Ground-space overlaps and the gap of a 4-state chain with a matrix-product ground state

On an infinite chain with the states |0⟩, |1⟩, |2⟩, |3⟩, Ω has amplitudes ⋯A(s₁)A(s₂)⋯, where
A(0) = [[0,0], [0,2]]
A(1) = [[2,0], [0,1]]
A(2) = [[0,3], [1,0]]
A(3) = [[0,1], [1,0]]
In H = Σhᵢ, each h projects 2 adjacent sites on the kernel of their density matrix in Ω. Bound the bulk gap Δ.

All bounds are rounded outwards (lower ones down, upper ones up). Percentages come from the printed bounds.

The entries of A(s₁)A(s₂) give the 2-site states that occur in Ω:
(1,1): 4|11⟩ + 3|22⟩ + 3|23⟩ + |32⟩ + |33⟩
(1,2): 6|12⟩ + 2|13⟩ + 6|20⟩ + 3|21⟩ + 2|30⟩ + |31⟩
(2,1): 2|02⟩ + 2|03⟩ + |12⟩ + |13⟩ + 2|21⟩ + 2|31⟩
(2,2): 4|00⟩ + 2|01⟩ + 2|10⟩ + |11⟩ + 3|22⟩ + |23⟩ + 3|32⟩ + |33⟩
They span 4 of 16 dimensions. Products of length 1 span all 2×2 matrices and 2 sites have exactly 4 zero-energy states. So on any longer stretch those differ only by their end indices, and Ω is the infinite chain's only one.

Lower bounds. Let εₘ be the least nonzero level of m consecutive terms with open ends. Terms more than 1 apart commute, so their products are ≥ 0, and ‖h‖ ≤ 1. Squaring the block and adding its translates, as Knabe did, then gives Δ ≥ (mεₘ − 1)/(m − 1). Gosset and Mozgunov's weights j(m + 1 − j) on the terms give (25/21)(ε₄ − 1/5) at m = 4. A semidefinite program also finds a γ for which H² − γH splits into positive m-term pieces and positive distant products, so Δ ≥ γ.
m | largest matrix | εₘ ≥ | Knabe | Gosset–Mozgunov | unknowns in the program | γ | seconds
2 | 32 | 0.4961 | none | none | 42 | 0.0533 | 0.02
3 | 128 | 0.3345 | 0.00175 | 0.0479 | 930 | 0.0730 | 0.7
4 | 512 | 0.2453 | none | 0.0539 | – | not run | 0.3

The transfer map E(X) = ΣA(s)XA(s)ᵀ is [[4,10], [2,5]] on X₁₁,X₂₂ and [[2,4], [4,2]] on X₁₂,X₂₁. From (x + 2)x(x − 6)(x − 9) = 0 its top eigenvalue is λ = 9, with left eigenvector L = diag(2, 5) and right R = diag(2, 1). The next in modulus is 6, so the correlation length is 2.47.

Inner products of n-site ground states are entries of Eⁿ, here block by block:
E²: [[36,90], [18,45]]; [[20,16], [16,20]]
E³: [[324,810], [162,405]]; [[104,112], [112,104]]
E⁴: [[2916,7290], [1458,3645]]; [[656,640], [640,656]]
E⁵: [[26244,65610], [13122,32805]]; [[3872,3904], [3904,3872]]
They fix δ = ‖G_XY G_YZ − G_XYZ‖, where G projects on the zero-energy states of adjacent stretches X, Y, Z. Following Fannes, Nachtergaele and Werner, cover the chain by blocks XY of m terms, s = |X| = |Z| sites apart. Each is at least εₘ(1 − G), and those projectors add up to an operator with gap at least 1 − 2δ. Averaging over the s placements gives Δ ≥ (s/m)εₘ(1 − 2δ):
2+1+2 sites: δ ≤ 0.6, no bound
2+2+2 sites: δ ≤ 0.374, Δ ≥ (2/3)·0.3345·0.252 ≥ 0.0561
3+2+3 sites: δ ≤ 0.415, Δ ≥ (3/4)·0.2453·0.17 ≥ 0.0312
Nachtergaele's martingale method instead sorts an excitation by the leftmost site Z at which it leaves the ground space. If YZ has n sites and m terms, X is infinite and δ√n < 1, then Δ ≥ εₘ(1 − δ√n)²/m:
∞+2+1 sites: δ ≤ 0.35, δ√3 ≤ 0.607, Δ ≥ 0.4961·0.393²/2 ≥ 0.0383
∞+3+1 sites: δ ≤ 0.228, δ√4 ≤ 0.456, Δ ≥ 0.3345·0.544²/3 ≥ 0.0329
∞+4+1 sites: δ ≤ 0.15, δ√5 ≤ 0.336, Δ ≥ 0.2453·0.664²/4 ≥ 0.0270

One site has density matrix [[20,10,0,0], [10,21,0,0], [0,0,28,16], [0,0,16,12]]/81. A single mode Σₓe^(ikx)(Oₓ − ⟨O⟩)Ω is orthogonal to Ω, so Δ is at most its energy f/S, where f and S are the Fourier sums over all x of ⟨O₀†HOₓ⟩ and of the connected Cₓ = ⟨O₀†Oₓ⟩. Cₓ and S come from unrounded values. The 9 best distinct bounds from the |s⟩⟨t|, with k the best multiple of π/2 or π/3 for each O:
O | ⟨O⟩ | C₀, C₁, C₂ | f | k | S | Δ ≤
|0⟩⟨0| | 20/81 | 0.186, 320/6561, 0 | 0.216 + 0.0576 cos k | 0 | 620/2187 | 0.966
|0⟩⟨2| | 0 | 28/81, 0, 80/2187 | 0.398 − 0.0289 cos k | 0 | 52/99 | 0.703
|0⟩⟨3| | 0 | 4/27, 0, 80/6561 | 0.1704 − 0.01826 cos k | 0 | 556/2673 | 0.732
|1⟩⟨2| | 0 | 28/81, 56/729, 364/6561 | 0.44857 + 0.023122 cos k | 0 | 0.82753 | 0.570
|1⟩⟨3| | 0 | 4/27, 8/243, 44/2187 | 0.1922 + 0.01730 cos k | 0 | 100/297 | 0.623
|2⟩⟨0| | 0 | 20/81, 0, 80/2187 | 0.286 − 0.0454 cos k | 0 | 380/891 | 0.565
|2⟩⟨1| | 0 | 7/27, 56/729, 364/6561 | 0.315 + 0.0241 cos k | 0 | 0.741 | 0.458
|3⟩⟨0| | 0 | 20/81, 0, 80/6561 | 0.3928 − 0.02478 cos k | 0 | 820/2673 | 1.20
|3⟩⟨1| | 0 | 7/27, 8/243, 44/2187 | 0.4178 + 0.02271 cos k | 0 | 133/297 | 0.984
Optimizing a plane wave of one tensor that replaces the A's on 1, 2, 3, 4 sites (12, 48, 192, 768 parameters, 3 s) gives Δ ≤ 0.0750, 0.0749, 0.0749, 0.0749 at k = 0.

So 0.0730 ≤ Δ ≤ 0.0749, a width of 2.5% of the upper bound. Overlapping blocks reach 75% of the upper bound, and the martingale method 51%.